Two electrons in a double well, in one dimension

Two electrons (ħ = m = 1) move in the continuum on the whole line, in the potential v(x) = −5 exp(−(x + 1.5)²) − 4 exp(−(x − 1.5)²). They have the softened Coulomb repulsion w(r) = 2/√(r² + 0.0625). E is the lowest singlet, and E′ the lowest triplet.

Bounds, including those on v and orbital energies, are rounded outwards (lower ones down, upper ones up). Gaps come from the printed numbers.

Cutting the line at ±5 with Neumann conditions can only lower E, and v ≥ −0.001 outside. With one or two electrons out there, their repulsion dropped and the rest bounded as below, the energy is at least −3.616 − 0.001 = −3.617 or −2 × 0.001 = −0.002. So a lower bound for |x| < 5 holds on the whole line, up to −3.617.

Inside the cuts, orbitals 1 to 4 have energies of at least −3.616, −2.787, −1.361, −0.753. Dropping w gives E ≥ −2 × 3.616 = −7.232.

A preliminary trial state gives E ≤ −5.7. Bazley's inequality w ≥ P[P(w + c)⁻¹P]⁻¹P − c holds for any projection P and shift c > 0. If P keeps the orbital products with energy under the cutoff −5.7 + c, all others stay at or above −5.7, and a finite matrix gives the bound. For the orbitals (1,1) alone, ⟨w⟩ ≈ 4.362 would become 1/0.29253 − 0.1 ≈ 3.318 at c = 0.1. The cutoff −5.6 keeps (1,1) and (1,2), where 1/(w + 0.1) ≈ [[0.293, −0.040], [−0.040, 1.287]]. From unrounded entries and orbital energies, H becomes [[−3.898, 0.106], [0.106, −5.721]], which gives −5.728. The final trial state's main configurations in the first eight orbitals have these uncertified weights.
orbitals | energy | in that matrix's lowest state | in the final trial state
(1,2) | −3.616 − 2.787 = −6.403 | 0.9967 | 0.9867
(1,1) | −2 × 3.616 = −7.232 | 0.0033 | 0.0036
(1,3) | −3.616 − 1.361 = −4.977 | left out | 0.0033
(2,3) | −2.787 − 1.361 = −4.148 | left out | 0.0026
(1,4) | −3.616 − 0.753 = −4.369 | left out | 0.0024
(2,2) | −2 × 2.787 = −5.574 | left out | 0.0012
all others | – | under 0.0005 | 0.0002

Rayleigh–Ritz with walls at ±5 gives upper bounds, and gaps are relative to w's effect, 1.53.
c | cutoff | Neumann states | lower | upper | gap | time
0.1 | −5.6 | 2 | −5.728 | −5.679 | 3.2% | 30 ms
2 | −3.7 | 6 | −5.7067 | −5.7055 | 0.078% | 40 ms
5 | −0.7 | 25 | −5.706447 | −5.706407 | 0.0026% | 40 ms
10 | 4.3 | 69 | −5.706442 | −5.706424 | 0.0012% | 50 ms
So −5.706442 ≤ E ≤ −5.706424. Removing one electron leaves one electron in [−3.61521, −3.61520], costing 2.091214 to 2.091242.

The same method encloses the other state.
state | bound without w (inside the cuts) | main orbitals and weight | lower | upper | minus E
lowest triplet | −6.403 | (1,2), 99% | −5.706036 | −5.706021 | [0.000388, 0.000421]

Other repulsions give:
w | E | E′ − E
0.2/√(r² + 0.0625) | [−6.80174, −6.80163] | [0.47115, 0.47128]
0.5/√(r² + 0.0625) | [−6.24847, −6.24833] | [0.02386, 0.02402]
1/√(r² + 0.0625) | [−6.05152, −6.05150] | [0.00183, 0.00187]
3/√(r² + 0.0625) | [−5.36925, −5.36922] | [0.00011, 0.00017]